Casimir inequalities for a spin-(½, ½, 2) Heisenberg strip with three sites, one square and three pentagons per cell

Each cell n ∈ ℤ has spins aₙ, bₙ and cₙ of lengths ½, ½ and 2 (ħ = 1), and

H = Σₙ [aₙ·bₙ + bₙ·aₙ₊₁ + aₙ·cₙ + cₙ·aₙ₊₂ + cₙ·cₙ₊₁].

Bound the ground-state energy per cell, e, in exact rationals by adding angular momenta.

Bounds and percentage ranges are rounded outwards (lower ends down, upper ends up), but a fraction's decimal after ≈ is rounded to the nearest. The gap and percentages come from the printed bounds.

Averaged over n, let x = ⟨aₙ·bₙ + bₙ·aₙ₊₁⟩/2, y = ⟨aₙ·cₙ + cₙ·aₙ₊₂⟩/2 and z = ⟨cₙ·cₙ₊₁⟩, so that e = 2x + 2y + z. A block here is two groups of spins, with one coupling inside each and one between them. The pairs in a group of total length A add up to [A(A + 1) − Σs(s + 1)]/2, and groups of lengths A ≥ B have a scalar product in [−B(A + 1), AB]. A block's lowest level, averaged over its images under the lattice's symmetries, is a linear inequality on the means, and a linear program combines these.

Single bonds give x ≥ −3/4, y ≥ −3/2 and z ≥ −6, so e ≥ −3/2 − 3 − 6 = −21/2 = −10.5.

Blocks of three spins:
- a₁·(b₁ + c₁) ≥ −½×(5/2 + 1), so x + y ≥ −7/4 (the last optimum had −9/4).
- c₂·(c₁ + c₃) ≥ −2×(4 + 1), so z ≥ −5 (was −6).
Then e = 2(x + y) + z ≥ −7/2 − 5 = −17/2 = −8.5. An optimal point is x = −1/2, y = −5/4, z = −5.

Blocks of four spins:
- a₂·(b₁ + b₂ + c₂) ≥ −½×(3 + 1), so 2x + y ≥ −2 (was −9/4).
- a₃·(c₁ + b₂ + c₃) ≥ −½×(9/2 + 1), so x + 2y ≥ −11/4 (was −3).
- c₂·(c₁ + a₂ + c₃) ≥ −2×(9/2 + 1), so y + 2z ≥ −11 (was −45/4).
Then e = (5/6)(2x + y) + (1/3)(x + 2y) + (1/2)(y + 2z) ≥ −5/3 − 11/12 − 11/2 = −97/12 ≈ −8.0833. An optimal point is x = −5/12, y = −7/6, z = −59/12.

Blocks of five spins:
- c₂·(c₁ + a₂ + c₃ + a₄) ≥ −2×(5 + 1), so y + z ≥ −6 (was −73/12).
Then e = (2x + y) + (y + z) ≥ −2 − 6 = −8. An optimal point is x = −1/2, y = −1, z = −5. Such blocks of six gain nothing in x, y and z alone.

Bring in the uncoupled p = ⟨bₙ·cₙ + cₙ·bₙ₊₁⟩/2 and q = ⟨cₙ·aₙ₊₁⟩, which must cancel in the end:
- a₃·(c₁ + b₂ + b₃ + c₃) ≥ −½×(5 + 1), so x + y ≥ −3/2.
- With a₁ + b₁ of length 0 or 1, c₁·(a₁ + b₁) + 3 a₁·b₁ is at least 0 − 9/4 = −9/4 or −3 + 3/4 = −9/4, so 3x + y + p ≥ −9/4.
- With b₁ + a₂ of length 0 or 1, −c₁·(b₁ + a₂) + 2 b₁·a₂ is at least 0 − 3/2 = −3/2 or −2 + 1/2 = −3/2, so 2x − p − q ≥ −3/2.
- With c₂ + a₃ of length 3/2 or 5/2, (c₁ + c₃)·(c₂ + a₃) + 2 c₂·a₃ is at least −15/2 − 3 = −21/2 or −25/2 + 2 = −21/2, so y + z + q ≥ −21/4.
Then e = (3/4)(x + y) + (1/4)(3x + y + p) + (1/4)(2x − p − q) + (3/4)(y + z) + (1/4)(y + z + q) ≥ −9/8 − 9/16 − 3/8 − 9/2 − 21/16 = −63/8 = −7.875. An optimal point is x = −3/8, y = −9/8, z = −39/8, p = 0, q = 3/4.

Bring in the uncoupled r = ⟨bₙ·cₙ₊₁ + cₙ·bₙ₊₂⟩/2 and t = ⟨cₙ·cₙ₊₂⟩, which must cancel in the end:
- With c₁ + b₂ + c₂ + c₃ of length ½, 3/2, 5/2, 7/2, 9/2, 11/2 or 13/2, 5 a₃·(c₁ + b₂ + c₂ + c₃) + c₁·b₂ + c₁·c₂ + c₁·c₃ + b₂·c₂ + b₂·c₃ + c₂·c₃ is at least −51/4, −55/4, −55/4, −51/4, −43/4, −31/4 or −15/4, so 5x + 10y + 2z + 2p + 5q + r + t ≥ −55/4.
- With c₁ + b₂ + c₃ of length ½, 3/2, 5/2, 7/2 or 9/2, 9 a₃·(c₁ + b₂ + c₃) + c₁·b₂ + c₁·c₃ + b₂·c₃ is at least −51/4, −63/4, −71/4, −75/4 or −75/4, so 9x + 18y + p + r + t ≥ −75/4.
- With c₁ + b₂ of length 3/2 or 5/2, −5 c₃·(c₁ + b₂) + 4 c₁·b₂ is at least −15 − 6 = −21 or −25 + 4 = −21, so 4p − 5r − 5t ≥ −21.
Then e = (8/87)(5x + 10y + 2z + 2p + 5q + r + t) + (17/87)(3x + y + p) + (1/261)(9x + 18y + p + r + t) + (40/87)(2x − p − q) + (71/87)(y + z) + (5/261)(4p − 5r − 5t) ≥ −110/87 − 51/116 − 25/348 − 20/29 − 142/29 − 35/87 = −1351/174 ≈ −7.7644. An optimal point is x = −39/116, y = −95/87, z = −427/87, p = −13/87, q = 85/87, r = 23/87, t = 332/87.

All two-group blocks of up to six among nine consecutive spins (ordered a₁, b₁, c₁, a₂, …), with 16 unknowns, give e ≥ −7.5467 from 15 inequalities, a separate certificate that is not printed. The uncoupled p, q, r and t were picked with hindsight, by trying subsets of the means in this program's certificate.

From above, take products of blocks in which two groups at full length are coupled to their least total spin. The projection theorem gives the moments, and a bond between blocks has their product. Periods of 1, 2 and 3 cells were searched.
- Single spins, repeated every two cells: point a₁, b₂, c₂ up and b₁, c₁, a₂ down. Then x = (−2×1/4 + 2×1/4)/4 = 0, y = −1 and z = −4, so e ≤ −6.
- Pairs: nothing lower was found.
- Up to five spins: nothing lower was found.

Numerically, locally translation-invariant density matrices on 8 spins certify e ≥ −7.347 (1 s for the best cluster tried), and a matrix-product state of bond dimension 32 certifies e ≤ −7.026 (2 s). The gap between the rational bounds −7.5467 (from all two-group blocks) and −6 is 1.55, about 22% of |e| ≈ 7.026. By the numerical bounds, the rational lower bound's own error is 12 to 34% of that gap.

The matrix-product state has x = −0.115, y = −1.111, z = −4.573, p = 0.030, q = 0.919, r = 0.039 and t = 3.576 (uncertified). Its excess over −1351/174, which includes its own error, is the sum of each inequality's slack times its multiplier:

inequality | slack | multiplier | product
5x + 10y + 2z + 2p + 5q + r + t ≥ −55/4 | 1.189 | 8/87 | 0.109
3x + y + p ≥ −9/4 | 0.824 | 17/87 | 0.161
9x + 18y + p + r + t ≥ −75/4 | 1.362 | 1/261 | 0.005
2x − p − q ≥ −3/2 | 0.321 | 40/87 | 0.148
y + z ≥ −6 | 0.316 | 71/87 | 0.258
4p − 5r − 5t ≥ −21 | 3.045 | 5/261 | 0.058

These products, from the rounded means, add up to 0.739.